A sum of squares for free fermions on a sawtooth ring of three triangles

The c are fermion operators, and n = c†c. There are N particles. Enclose the lowest eigenvalue E₀ of
  (a) H = −(c†₁c₂ + 2c†₁c₃ − c†₁c₅ + 2c†₁c₆ + c†₂c₃ + c†₃c₄ + 2c†₃c₅ + c†₄c₅ + 2c†₅c₆ + h.c.); N = 4
  (b) H = 3n₂ + 3n₄ + 3n₆ + (c†₁c₂ + c†₁c₃ + c†₁c₅ + c†₁c₆ + c†₂c₃ + c†₃c₄ + c†₃c₅ + c†₄c₅ + c†₅c₆ + h.c.); N = 4

Bounds are rounded outwards (lower ones down, upper ones up). Unless stated otherwise, percentages come from the rounded numbers as printed.

(a) The aim is to write the energy as a constant plus squares A†A, whose means cannot be negative. H is unchanged by complex conjugation and the site permutation (1 5)(2 4). Average the ground state over the group that these generate, and write ≃ between operators that then have equal means. Then H ≃ −4c†₁c₂ − 8c†₁c₃ + 2c†₁c₅ − 8c†₁c₆ − 4c†₂c₃. Take
  A₁ = 3c₁ − 3c₃ + 5c₅ − 3c₆
    A₁†A₁ = 9n₁ + 9n₃ + 25n₅ + 9n₆ − (9c†₁c₃ − 15c†₁c₅ + 9c†₁c₆ + 15c†₃c₅ − 9c†₃c₆ + 15c†₅c₆ + h.c.) ≃ 34n₁ + 9n₃ + 9n₆ − 48c†₁c₃ + 30c†₁c₅ − 48c†₁c₆ + 18c†₃c₆
  A₂ = 4c†₁ + c†₃ + 3c†₆
    A₂†A₂ = 26 − 16n₁ − n₃ − 9n₆ − (4c†₁c₃ + 12c†₁c₆ + 3c†₃c₆ + h.c.) ≃ 26 − 16n₁ − n₃ − 9n₆ − 8c†₁c₃ − 24c†₁c₆ − 6c†₃c₆
  A₃ = 4c†₁ + 5c†₂ + 4c†₃
    A₃†A₃ = 57 − 16n₁ − 25n₂ − 16n₃ − (20c†₁c₂ + 16c†₁c₃ + 20c†₂c₃ + h.c.) ≃ 57 − 16n₁ − 25n₂ − 16n₃ − 40c†₁c₂ − 32c†₁c₃ − 40c†₂c₃
  (Σn − 4) ≃ −4 + 2n₁ + 2n₂ + n₃ + n₆, whose mean is 0
Let W = 2A₁†A₁ + 6A₂†A₂ + 3A₃†A₃ + 38(Σn − 4), and compare it with the energy term by term:
operator | coefficient in W | in 30H
c†₁c₂ | 3·(−40) = −120 | −120
c†₁c₃ | 2·(−48) + 6·(−8) + 3·(−32) = −240 | −240
c†₁c₅ | 2·30 = 60 | 60
c†₁c₆ | 2·(−48) + 6·(−24) = −240 | −240
c†₂c₃ | 3·(−40) = −120 | −120
n₁ | 2·34 + 6·(−16) + 3·(−16) + 38·2 = 0 | 0
n₃ | 2·9 + 6·(−1) + 3·(−16) + 38 = 2 | 0
c†₃c₆ | 2·18 + 6·(−6) = 0 | 0
n₆ | 2·9 + 6·(−9) + 38 = 2 | 0
n₂ | 3·(−25) + 38·2 = 1 | 0
1 | 6·26 + 3·57 + 38·(−4) = 175 | 0
So 30H ≃ W − 175 − n₂ − 2n₃ − 2n₆. As ⟨W⟩ ≥ 0 and products of n's have means in [0, 1] and the other terms in [−½, ½], E₀ ≥ (−175 − 1 − 2 − 2)/30 = −6.

For an upper bound, take the state (unnormalized; a ket lists its sites' occupations, and its own creation operators stand in the order of those sites):
  |111010⟩ + |111001⟩ + |110110⟩ + |110101⟩ + |110011⟩ + |101110⟩ + |101101⟩ − |100111⟩ − |011011⟩ − |010111⟩ − |001111⟩ on sites 1, 2, 3, 4, 5 and 6, with ⟨c†₁c₂⟩ = ⟨c†₄c₅⟩ = 1/11, ⟨c†₁c₃⟩ = ⟨c†₃c₅⟩ = 2/11, ⟨c†₁c₅⟩ = −3/11, ⟨c†₁c₆⟩ = ⟨c†₂c₃⟩ = ⟨c†₃c₄⟩ = ⟨c†₅c₆⟩ = 3/11
This gives −4·(1/11) − 8·(2/11) + 2·(−3/11) − 12·(3/11) = −62/11 from the hopping. So ⟨H⟩ = −62/11 ≤ −5.6363.

Hence −6 ≤ E₀ ≤ −5.6363, a gap of 6.5% of the energy that the trial state gains by hopping (5.636). Numerically (uncertified) E₀ ≈ −5.7625, so the lower bound has 65% of the slack. Of the unrounded lower bound's slack in the ground state, in shares rounded to add up, the squares in turn hold 65%, 5%, 2%, and the leftover terms 28%.

(b) H is unchanged by complex conjugation and the site permutations (1 3 5)(2 4 6) and (1 3)(4 6). Average the ground state over the group that these generate, and write ≃ between operators that then have equal means. Then H ≃ 9n₂ + 12c†₁c₂ + 6c†₁c₃. Take
  A₁ = 3c₁ + 4c₂ + 3c₃ + 2c₄ + 2c₅ + 2c₆
    A₁†A₁ = 9n₁ + 16n₂ + 9n₃ + 4n₄ + 4n₅ + 4n₆ + (12c†₁c₂ + 9c†₁c₃ + 6c†₁c₄ + 6c†₁c₅ + 6c†₁c₆ + 12c†₂c₃ + 8c†₂c₄ + 8c†₂c₅ + 8c†₂c₆ + 6c†₃c₄ + 6c†₃c₅ + 6c†₃c₆ + 4c†₄c₅ + 4c†₄c₆ + 4c†₅c₆ + h.c.) ≃ 22n₁ + 24n₂ + 88c†₁c₂ + 42c†₁c₃ + 40c†₁c₄ + 40c†₂c₄
  A₂ = 4c†₃ + 4c†₄ − 17c†₅ + 5c†₆
    A₂†A₂ = 346 − 16n₃ − 16n₄ − 289n₅ − 25n₆ − (16c†₃c₄ − 68c†₃c₅ + 20c†₃c₆ − 68c†₄c₅ + 20c†₄c₆ − 85c†₅c₆ + h.c.) ≃ 346 − 305n₁ − 41n₂ + 274c†₁c₂ + 136c†₁c₃ − 40c†₁c₄ − 40c†₂c₄
  (Σn − 4) ≃ −4 + 3n₁ + 3n₂, whose mean is 0
Let W = A₁†A₁ + A₂†A₂ + 96(Σn − 4):
operator | in W | in 30H
c†₁c₂ | 88 + 274 = 362 | 360
c†₁c₃ | 42 + 136 = 178 | 180
n₂ | 24 − 41 + 96·3 = 271 | 270
n₁ | 22 − 305 + 96·3 = 5 | 0
c†₁c₄ | 40 − 40 = 0 | 0
c†₂c₄ | 40 − 40 = 0 | 0
1 | 346 + 96·(−4) = −38 | 0
So 30H ≃ W + 38 − 5n₁ − n₂ − 2c†₁c₂ + 2c†₁c₃. Thus E₀ ≥ (38 − 5 − 1 − 1 − 1)/30 = 1.

For an upper bound, take the state:
  2|111100⟩ − 5|111010⟩ + 2|111001⟩ + 3|110110⟩ − |110101⟩ − |110011⟩ − 3|101110⟩ + 2|101011⟩ + 2|011110⟩ − 2|011011⟩ + |010111⟩ − |001111⟩ on sites 1, 2, 3, 4, 5 and 6, with ⟨c†₁c₂⟩ = −10/67, ⟨c†₁c₃⟩ = ⟨c†₃c₅⟩ = −8/67, ⟨c†₁c₅⟩ = ⟨c†₄c₅⟩ = −9/67, ⟨c†₁c₆⟩ = −16/67, ⟨c†₂c₃⟩ = −12/67, ⟨c†₃c₄⟩ = −19/67, ⟨c†₅c₆⟩ = −13/67, ⟨n₂⟩ = 53/67, ⟨n₄⟩ = 29/67, ⟨n₆⟩ = 16/67
This gives 2·(−10/67) + 4·(−8/67) + 4·(−9/67) + 2·(−16/67) + 2·(−12/67) + 2·(−19/67) + 2·(−13/67) = −208/67 from the hopping and 3·(53/67) + 3·(29/67) + 3·(16/67) = 294/67 from the site terms. So ⟨H⟩ = 86/67 ≤ 1.2836.

Hence 1 ≤ E₀ ≤ 1.2836, a gap of 9.1% of the energy that the trial state gains by hopping (3.104). Numerically E₀ ≈ 1.2024, so the lower bound has 71% of the slack. The squares hold 39%, 5%, and the leftover terms 56%.